Spectral gap of a quantum graph with eleven vertices and twelve wires

The wires are AB, AC, AE, BE, BI, CD, CF, DF, DJ, EK, FG, FH of length 1. The Hamiltonian is −d²/dx², with ψ continuous and outgoing slopes that add up to zero at each vertex, so λ₁ = 0. Bound the gap λ₂. Then enclose the next levels.

Bounds are rounded outwards (lower ones down, upper ones up). Percentages and ratios come from the printed bounds.

Cutting AC, BI, DJ, EK, FG or FH disconnects the graph, so rearrangement compares it only with an interval of the same length 12 (Nicaise): λ₂ ≥ π²/144 ≥ 0.0685.

From above, take ψ linear on each wire, with A = 6, B = 10, C = −4, D = −8, E = 10, F = −9, G = −10, H = −10, I = 11, J = −9, K = 11.

wire | ℓ | ∫ψ′² | ∫ψ | ∫ψ²
AB | 1 | 16 | 8 | 196/3
AC | 1 | 100 | 1 | 28/3
AE | 1 | 16 | 8 | 196/3
BE | 1 | 0 | 10 | 100
BI | 1 | 1 | 21/2 | 331/3
CD | 1 | 16 | −6 | 112/3
CF | 1 | 25 | −13/2 | 133/3
DF | 1 | 1 | −17/2 | 217/3
DJ | 1 | 1 | −17/2 | 217/3
EK | 1 | 1 | 21/2 | 331/3
FG | 1 | 1 | −19/2 | 271/3
FH | 1 | 1 | −19/2 | 271/3
all | 12 | 179 | −1/2 | 2603/3

With its mean removed, λ₂ ≤ 179/(2603/3 − (−1/2)²/12) = 8592/41647 ≤ 0.2064.

On all such functions, ∫ψ′² − 0.18∫ψ² has the diagonal (2.82, 2.82, 2.82, 2.82, 2.82, 3.76, 0.94, 0.94, 0.94, 0.94, 0.94) and the off-diagonals −1.03 for ℓ = 1. Of its pivots 2.82, 2.44, 2.39, 2.38, 1.46, 2.28, 0.475, 0.020, −3.24, 2.06, 0.163, one is negative, so these functions' gap exceeds 0.18. The rest of a general ψ vanishes at the vertices, adds its energy without a cross term, and costs at least π². By Cauchy–Schwarz, 1/λ₂ ≤ 1/0.18 + 1/π², so λ₂ ≥ 0.1767. Dividing the wires into equal elements, the same two arguments give:

length | nodes | lower | upper | width/upper | time
1 | 11 | 0.2018 | 0.2061 | 2.1% | 2 ms
1/2 | 23 | 0.2024 | 0.2036 | 0.59% | 2 ms
1/4 | 47 | 0.20260 | 0.20287 | 0.13% | 4 ms
1/8 | 95 | 0.202637 | 0.202703 | 0.033% | 9 ms

On a wire of length ℓ, a solution of energy k² is fixed by its end values, which allows an exact count. The number of levels below k² is Σ⌊kℓ/π⌋ plus the number of negative Gaussian pivots of the vertex matrix with diagonal Σ cot kℓ and off-diagonals −1/sin kℓ.

Here every kℓ is below π, so only the pivots count.

k | pivots, A to K | count
0.45016 | 6.21, 5.36, 5.22, 5.20, 3.09, 4.85, 0.980, −0.229, 2.42, 3.12, 7.7×10⁻⁵ | 1
0.45017 | 6.21, 5.36, 5.22, 5.20, 3.09, 4.85, 0.980, −0.229, 2.42, 3.12, −6.7×10⁻⁵ | 2

The count alone gives 0.2026440 ≤ λ₂ ≤ 0.2026531, and its lower bound is 3.0 times the first one.

The same count encloses the next levels, here beside Friedlander's lower bound (nπ/24)² and the levels ((n − 1)π/12)² of an interval, which are no bound in general.

n | Friedlander | interval | lower | upper
3 | 0.154 | 0.274 | 1.067 | 1.068
4 | 0.274 | 0.617 | 1.257 | 1.258
5 | 0.428 | 1.10 | 1.835 | 1.836
6 | 0.616 | 1.71 | 2.467 | 2.468
7 | 0.839 | 2.47 | 3.093 | 3.094
8 | 1.09 | 3.36 | 4.708 | 4.710
9 | 1.38 | 4.39 | 5.654 | 5.656
10 | 1.71 | 5.55 | 5.981 | 5.983
11 | 2.07 | 6.85 | 6.414 | 6.415
12 | 2.46 | 8.29 | 9.869 | 9.870